How low can the lattice energy of rigid-ion Cs₂O be, over all crystal structures?

Ions are modelled as classical hard spheres with central point charges: Cs⁺ of radius 1.7 Å and O²⁻ of radius 1.4 Å. Two ions that don't overlap have the energy Z_i Z_j/r, with r in Å, so the unit is e²/(4πε₀ Å), about 14.4 eV. The radii only define a model, which needn't reproduce a real compound. Bound E₀, the infimum of the Ewald energy per formula unit over all periodic arrangements with the composition Cs₂O, at any density and with any cell.

Bounds are rounded outwards (lower ones down, upper ones up). Gaps and the bounds on M come from the printed energy bounds.

Onsager spreads each charge over its ion's surface. By Newton's theorem no pair energy changes, and the total with the self-energies Z²/(2R) is a nonnegative field energy. So E₀ ≥ −(2/1.7 + 4/1.4)/2 ≈ −(1.1765 + 2.8571)/2 ≥ −2.017. Shells of like sign may overlap, since that only lowers their repulsion. So the cations' shells can grow by δ if the anions' shrink by δ. The best δ solves 2/(1.7 + δ)² = 4/(1.4 − δ)², and δ = −0.42 gives E₀ ≥ −(2/1.28 + 4/1.82)/2 ≈ −(1.5625 + 2.1978)/2 ≥ −1.881.

The contact distances are Cs–Cs 3.4, Cs–O 3.1, O–O 2.8, and the radius ratio is 1.21. Each structure type (or its antitype) below has its free parameters tuned within a range and is shrunk until ions touch. Only the lowest six of seven types, and their nearest shells, are listed.
type | O around Cs | touching, to 0.5% | volume (Å³) | E, at most
fluorite | 4 at 3.10, 12 at 5.94 | Cs–O | 91.7 | −1.6254
rutile (c/a = 0.71) | 3 at 3.10–3.11, 2 at 5.28 | Cs–O | 122 | −1.5518
anatase (c/a = 2.76) | 3 at 3.10–3.11, 4 at 6.53 | Cs–O | 141 | −1.5479
CdI₂ (c/a = 1.22) | 3 at 3.10, 3 at 5.78 | Cs–O | 133 | −1.5320
ideal cristobalite | 2 at 3.10, 6 at 7.80 | Cs–O | 367 | −1.4365
cuprite | 2 at 3.10, 6 at 5.94 | Cs–O | 183 | −1.4330
The first is Fm-3m with a = 7.159, O at (0, 0, 0), Cs at (1/4, 1/4, 1/4).
The fluorite type lies 0.2556 above the better smearing bound. No shells overlap in it, so all of that is field energy.

More generally, replace each pair energy by a smooth h_ij(r) that is no larger beyond contact. If the matrix of Fourier transforms ĥ_ij(k) is positive semidefinite, the sum of h over all pairs and self-pairs is a sum of squares over k, so E₀ ≥ −[2h_CsCs(0) + h_OO(0)]/2. A semidefinite program takes h_ij as a Gaussian-smoothed pair energy plus a polynomial in r² times a Gaussian, and interval arithmetic verifies it. Its dual is the relaxed optimum, a set of neighbour shells (uncertified, and counted only above 0.02 neighbours) that no crystal need have. Gaps are relative to the best lattice energy found.
method | O touching Cs | h_CsCs(0), h_OO(0) | lower bound | gap | seconds (per Gaussian width)
ionic radii | – | 0.588, 2.857 | −2.017 | 24% | –
shifted radii | – | 0.7813, 2.1978 | −1.881 | 16% | –
degree 3 | 5.78 | 0.6632, 2.1062 | −1.7163 | 5.6% | 0.2
degree 7 | 5.4 | 0.6806, 2.0109 | −1.6861 | 3.7% | 0.3
degree 15 | 5.35 | 0.6807, 2.0041 | −1.6828 | 3.5% | 0.8
degree 23 | 5.34 | 0.6805, 2.0043 | −1.6827 | 3.5% | 0.99
So −1.6827 ≤ E₀ ≤ −1.6254.

nearest shells | relaxed optimum | fluorite type
Cs around Cs | 9.06 at 3.42, 18.6 at 5.35 | 6 at 3.58, 12 at 5.06
O around Cs | 5.34 at 3.10, 13.9 at 5.83 | 4 at 3.10, 12 at 5.94
O around O | 12.1 at 4.60, 6.49 at 6.46 | 12 at 5.06, 6 at 7.16
Without the hard cores between like charges, the gap grows by less than a hundredth of itself.

Write E = −2M/3.1, so that M is the Madelung constant at the contact distance. The fluorite type has M ≥ 2.5193, and no arrangement of these ions has M > 2.6082.